Ground-state energy of soft matter in 3 dimensions with the double-Gaussian potential exp(−3r²) − 0.5 exp(−12r²)

Identical classical particles lie in 3 dimensions at mean density 1, with the pair energy v(r) = exp(−3r²) − 0.5 exp(−12r²). They may coincide. Bound e₀, the infimum of the energy per particle e over all periodic configurations, with any cell and any number of particles in it.

Bounds are rounded outwards (lower ones down, upper ones up). Unless stated otherwise, gaps come from the printed bounds.

Poisson summation gives, for any smooth and rapidly falling radial h,
e = [ĥ(0) − h(0)]/2 + ½ Σ n (v − h)(r) + ½ Σ m ĥ(k),
where n is the mean number of partners at distance r, m ≥ 0 is the Bragg intensity at |k| > 0 (1 for each reciprocal vector of a lattice), and transforms use exp(−2πik·x). The first term is Cohn and Kumar's bound if h ≤ v and ĥ ≥ 0. Numerically v̂(0) = 1.005, and v̂ dips to −0.013 at k = 1.30, so h = v isn't allowed.

The best trial crystal from a wider scan, and four of its rivals, with each pair on a site costing v(0) = 0.5. Both v and e use the unrounded r, and e covers all shells, with the tail bounded.
crystal | per site | first three r (n) on other sites | v(r) | e, at most
bcc | 1 | 1.091 (8), 1.26 (6), 1.782 (12) | 0.0281, 0.00855, 7.30×10⁻⁵ | 0.13855
fcc | 1 | 1.122 (12), 1.587 (6), 1.944 (24) | 0.0228, 0.000521, 1.19×10⁻⁵ | 0.13868
ideal hcp | 1 | 1.122 (12), 1.587 (6), 1.833 (2) | 0.0228, 0.000521, 4.19×10⁻⁵ | 0.13869
fcc | 2 | 1.414 (24), 2 (12), 2.449 (48) | 0.00248, 6.14×10⁻⁶, 1.5×10⁻⁸ | 0.280
ideal hcp | 2 | 1.414 (24), 2 (12), 2.309 (4) | 0.00248, 6.14×10⁻⁶, 1.13×10⁻⁷ | 0.280

A certificate of degree 3. With x = πr² and y = πk², the transform takes x, x², x³ times e⁻ˣ to 1.5 − y, 3.75 − 5y + y², 13.125 − 26.25y + 10.5y² − y³ times e⁻ʸ. So
h = (0.441 + 0.116x + 0.0608x² − 0.0107x³) e⁻ˣ has
ĥ = (0.7025625 − 0.139125y − 0.05155y² + 0.0107y³) e⁻ʸ.
Interval arithmetic proves h ≤ v and ĥ ≥ 0. It's nearly tight at r = 1.16 (v = 0.01765, h = 0.01765) and k = 1.16 (ĥ = 2.2×10⁻⁵). With ĥ(0) = 0.70256 it gives e₀ ≥ 0.1307.

Higher degrees, verified in the same way, with the best of five widths. Gaps are relative to the upper bound. The shells (uncertified) are the first with a weight over 0.001 in the relaxed optimum, the cheapest n, m ≥ 0 that obey Poisson's formula to that degree. No configuration need have them.
degree | x/πr² | r (n) | k (m) | lower bound | gap | seconds (for that width)
3 | 1 | 1.158 (14.6) | 1.158 (14.6) | 0.13099 | 5.5% | 0.04
7 | 1 | 1.144 (13.5), 1.918 (33.5) | 1.144 (13.5), 1.918 (33.5) | 0.13400 | 3.3% | 0.06
15 | 1 | 1.142 (13.4), 1.873 (25.2), 2.254 (24.4) | 1.142 (13.4), 1.873 (25.2) | 0.13432 | 3.1% | 0.1
27 | 1 | 1.142 (13.4), 1.871 (24.9), 2.243 (23.8) | 1.142 (13.4), 1.871 (24.9) | 0.13433 | 3.0% | 0.2
41 | 1.5 | 1.142 (13.4), 1.871 (24.9), 2.242 (23.7) | 1.142 (13.4), 1.871 (24.9) | 0.13433 | 3.0% | 0.3
So 0.13433 ≤ e₀ ≤ 0.13855.

The gap, from unrounded values, shell by shell in the best trial state:
shell | n or m | share of gap
r = 1.091 | 8 | 24.6%
r = 1.26 | 6 | 37.8%
r = 1.782 | 12 | 2.6%
k = 1.122 | 12 | 5.0%
k = 1.587 | 6 | 26.8%
k = 1.944 | 24 | 1.1%
Farther shells supply 2.1%.

The last h also proves e₀ ≥ 0.351906ρ − 0.217576 at every density ρ.